A lower bound on the ⁴P° energy of P¹²⁺, starting from three moments of the distance between electrons

In P¹²⁺, N = 3 electrons move around a fixed nucleus of charge Z = 15. In atomic units their nonrelativistic Hamiltonian is H = Σ h_i + Σ 1/r_ij, with h = −½∇² − Z/r and the second sum over the 3 pairs. We bound E, the lowest energy with total spin S = 3/2, orbital angular momentum L = 1 and odd parity, in the continuum and not just in a basis set. H conserves those and the z components of S and L, so we fix them all. States and levels of H always mean those of this sector. Working is shown rounded, but the final bounds have been verified in interval arithmetic from the exact integrals. Bounds on E are rounded outwards, and the windows between them come from the printed numbers. Some other working uses unrounded values, so its last digits may not match, and a number printed as zero may only be small.

Shells and pairs
The levels of h are −Z²/2n², which is −112.5 for the K shell (1s) and −28.125 for the L shell (2s and 2p). Call everything orthogonal to them external, or X. There h ≥ −Z²/18 = −12.50. All the spins are parallel, so the K shell holds at most one electron. The lowest occupation of the shells is KL², with a one-electron energy of −(3/4)Z² = −168.75. Its only ⁴P° term comes from the configuration 1s 2s 2p.

The mean of any function of r₁₂ in a pair state is a combination of the direct and exchange radial integrals F^k and G^k of its k-th Legendre component. For Z = 1 these are:
integral | r₁₂ | 1/r₁₂ | 1/r₁₂²
F⁰(1s,2s) | 1007/162 | 17/81 | 0.09007
G⁰(1s,2s) | −896/19683 | 16/729 | 512/10935
F⁰(1s,2p) | 2549/486 | 59/243 | 0.08833
G¹(1s,2p) | −896/2187 | 112/2187 | 256/3645
F⁰(2s,2p) | 2001/256 | 83/512 | 17/420
G¹(2s,2p) | −837/256 | 45/512 | 3/56

They scale as 1/Z, Z and Z². Here are the pair states at Z = 15, with the mean number of pairs that the ⁴P° term has in each.
pair | number | integrals | ⟨r₁₂⟩ | ⟨1/r₁₂⟩ | ⟨1/r₁₂²⟩
1s2s ³S | 1 | F⁰ − G⁰ | 0.4174 | 2.819 | 9.730
1s2p ³P° | 1 | F⁰ − (1/3)G¹ | 0.3588 | 3.386 | 14.61
2s2p ³P° | 1 | F⁰ − (1/3)G¹ | 0.5938 | 1.992 | 5.089

The upper bound
Summed over the pairs, the repulsion is 2.819 + 3.386 + 1.992 = 8.20, so the hydrogenic state has the energy −160.55. With Z − q in place of Z in its orbitals, it has −(3/4)(Z² − q²) + 0.5465(Z − q). That is least at q = 0.364, and gives E ≤ −160.65. Hydrogenic orbitals with the separate charges 15 for 1s, 14.4 for 2s and 14 for 2p, made orthogonal in order of n, give E ≤ −160.76.

A first lower bound
Bazley's inequality says that 1/r₁₂ ≥ Π(Π r₁₂ Π)⁻¹Π for any projector Π on pair states. For each pair we may choose Π according to where the other electrons are, since that commutes with everything that acts on the pair. Take Π to project on the KL or LL pair states, whichever makes the number of K electrons 1, and Π = 0 if neither does. The resulting Hamiltonian conserves the occupation of the shells. With one K electron, each pair within the K and L shells keeps a repulsion of 1/⟨r₁₂⟩. All other pairs keep nothing.

In KL² the repulsion kept is 2.396 + 2.787 + 1.684 = 6.87, which gives an energy of −161.88. Each other occupation that occurs in the sector has a floor under its energy.
occupation | one-electron energy ≥ | lowest term | repulsion kept | floor
KLX | −153.12 | 1s 2s ³S | 2.40 | −150.73
KX² | −137.50 | – | 0 | −137.50
L²X | −68.75 | – | 0 | −68.75
LX² | −53.12 | – | 0 | −53.12
The only remaining occupation that symmetry doesn't rule out is X³, with a floor of −37.50.
Every floor is higher, so E ≥ −161.89.

Spending the spare energy
The other occupations have energy to spare, and we can trade it for more repulsion in the lowest one. Write V = 1/r₁₂, W = Π(Π r₁₂ Π)⁻¹Π and Q = 1 − Π. Bazley's inequality loses Δ = ΠVΠ − W. For any operator Y, expanding (1 − r₁₂Y)†V(1 − r₁₂Y) ≥ 0 gives V ≥ Y + Y† − Y†r₁₂Y. With Y = (1 − τ)W + τVΠ, that is V ≥ ΠVΠ − (1 − τ)²Δ + τ(QVΠ + ΠVQ). The last term takes the pair out of Π, and we remove it by completing a square with any κ > 0:
V ≥ ΠVΠ − (1 − τ)²Δ − τ²σ²/κ − κQ, where σ² = ΠV²Π − (ΠVΠ)².
The best τ is Δκ/(Δκ + σ²), which recovers τΔ. In return, a pair that is outside Π now attracts with strength κ. We use this only where the other electrons' shells are those of KL² less a pair in Π, with its own κ and τ for KL and LL pairs, and keep Bazley's inequality elsewhere.

For example, 1s2p ³P° has Δ = 3.386 − 1/0.3588 = 0.599 and σ² = 14.61 − 3.386² = 3.14. For small κ a class of pairs recovers about κΔ²/σ². Q can be divided as well. Let a pair with both electrons external pay κ′ in place of κ. If σ′² is the share of σ² that comes from such states, then σ²/κ becomes (σ² − σ′²)/κ + σ′²/κ′. Finding σ′² takes further exact integrals, beyond the three moments. Summed over the pairs:
pairs | Δ | σ² | σ′² | Δ²/σ²
KL | 1.02 | 4.93 | 1.21 | 0.21
LL | 0.308 | 1.12 | 0.358 | 0.085

Each other occupation pays for every pair whose removal leaves the same shells as removing a pair from KL². Its spare energy, the height of its floor above −161.88, has to cover both that payment and the gain in the bound.
occupation | spare energy | payment
KLX | 11.15 | κ_KL + κ_LL
KX² | 24.38 | κ′_LL
L²X | 93.13 | 2κ_KL
LX² | 108.8 | κ′_KL

The occupation with the least to spare for each payment is KLX. A unit of its spare energy buys at first 0.21 from KL pairs or 0.085 from LL pairs, if κ′ = κ. We optimize the prices in several forms, to two digits, and note which occupation has the least left over.
form | κ_KL | κ_LL | κ′_KL | κ′_LL | least left over | gain
all equal | 5.2 | 5.2 | 5.2 | 5.2 | KLX | 0.71
only KL pairs | 10 | 0 | 10 | 0 | KLX | 0.69
only LL pairs | 0 | 10 | 0 | 10 | KLX | 0.23
κ′ = κ in each class | 7.9 | 2.4 | 7.9 | 2.4 | KLX | 0.76
all free | 7.7 | 2.6 | 100 | 23 | KLX | 0.84

The proof
KL pairs: σ²/κ is 3.72/7.7 + 1.21/100 = 0.495, so take τ = 0.67 ≈ 1.02/(1.02 + 0.495). The loss is 0.33²·1.02 + 0.67²·0.495 = 0.333.
LL pairs: σ²/κ is 0.762/2.6 + 0.358/23 = 0.309, so take τ = 0.50 ≈ 0.308/(0.308 + 0.309). The loss is 0.50²·0.308 + 0.50²·0.309 = 0.154.
So KL² keeps a repulsion of 8.20 − 0.49 = 7.71, for an energy of −161.04. After paying, the lowest other floors are −150.73 − 7.7 − 2.6 = −161.03 for KLX, −137.50 − 23 = −160.50 for KX² and −53.12 − 100 = −153.12 for LX².

Result
−161.05 ≤ E ≤ −160.76. The window of 0.29 is 3.5% of the hydrogenic state's repulsion, where Bazley's inequality alone left 1.13.